The mixture A₃B₃ in a three-dimensional trap, with Coulomb forces

Three bosons A of mass 2 and three bosons B of mass 1 move in ℝ³, each with p²/2m + ½mx² (ħ = ω = 1). A pair at distance r has V = 0.25/r for AA, V = 0.25/r for AB and V = 0.25/r for BB. E is the ground-state energy.

Bounds, including those on the pairs' levels, are rounded outwards (lower ones down, upper ones up). The gap and its percentage come from the printed numbers.

The total mass is 6 + 3 = 9. Post's identity makes H − 3/2 a sum of pair terms ½wp² + ½kr² + V, with k = mm′/9 and w = (m + m′)²/(9mm′). Bazley's projection certifies their levels.
pair | number | k | w | √(wk) | first order | level ≥
AA | 3 | 4/9 | 4/9 | 0.44444 | 0.6667 + 0.2821 | 0.9291
AB | 9 | 2/9 | 1/2 | 0.3333 | 0.5000 + 0.2303 | 0.7130
BB | 3 | 1/9 | 4/9 | 0.2222 | 0.3333 + 0.1995 | 0.5140
So E ≥ 1.5 + 3 × 0.9291 + 9 × 0.7130 + 3 × 0.5140 = 12.2463.

The internal kinetic energy of A₃ and B₃ can be reshared, since any normalized mix of pᵢ − P/N, pⱼ − P′/N′ and two species' relative momentum is conjugate to r, with P and P′ their total momenta. A share s from N bosons of total mass M gives like pairs w = 4s/M, and n unlike pairs √w = Σ√(s(N − 1)²/Mn) + √((M + M′)²/9MM′n). A gives 0.67 (was 2/3) to AA and 0.33 (was 1/3) to AB; B gives 0.69 (was 2/3) to AB and 0.31 (was 1/3) to BB (0.53 s to optimize).
pair | w, rounded down | √(wk) | first order | level ≥
AA | 0.67 × 2/3 ≥ 0.44666 | 0.44555 | 0.6683 + 0.2817 | 0.9305
AB | [√(0.33 × 2/27) + √(0.69 × 4/27) + √(1/18)]² ≥ 0.50661 | 0.3355 | 0.5033 + 0.2296 | 0.7158
BB | 0.31 × 4/3 ≥ 0.41333 | 0.2143 | 0.3215 + 0.2031 | 0.5045
Now E ≥ 1.5 + 3 × 0.9305 + 9 × 0.7158 + 3 × 0.5045 = 12.2472.

From above take exp(−½Σar²), with a = 0.37 for AA, 0.18 for AB and 0.084 for BB. A pair has ⟨r²⟩ = (3/2)R and ⟨1/r⟩ = 2/√(πR), where R is its resistance in a network of conductances a. Modes within A have stiffness 3 × 0.37 + 3 × 0.18 = 1.65 and within B have stiffness 3 × 0.18 + 3 × 0.084 = 0.792. Energies are rounded up.
pair | R | (3/4)a(1/m + 1/m′) | (3/4)kR | ⟨V⟩ | all such pairs
AA | 2/1.65 ≈ 1.212121 | 0.27750 | 0.40405 | 0.25623 | 2.81334
AB | (2/3)/1.65 + (2/3)/0.792 + 1/1.620 ≈ 1.86308 | 0.20250 | 0.31052 | 0.20668 | 6.47730
BB | 2/0.792 ≈ 2.52525 | 0.12600 | 0.21044 | 0.17752 | 1.54188
With the centre of mass, E ≤ 12.3326.

So 12.2472 ≤ E ≤ 12.3326. The gap 0.0854 is 2.7% of the trial state's Σ|⟨V⟩| = 3.16, and resharing gained little. Gaussians of the unrounded widths overshoot the reshared levels by totals of 0.0184 for AA, 0.0481 for AB and 0.0187 for BB, leaving 0.0002 for the trial state's extra kinetic energy and rounding.

Scaling every V gives:
V for AB | A's share to AB | Post | reshared | upper
0.05/r | 0.33 | 9.691 | 9.691 | 9.697
1/r | 0.33 | 19.922 | 19.922 | 20.799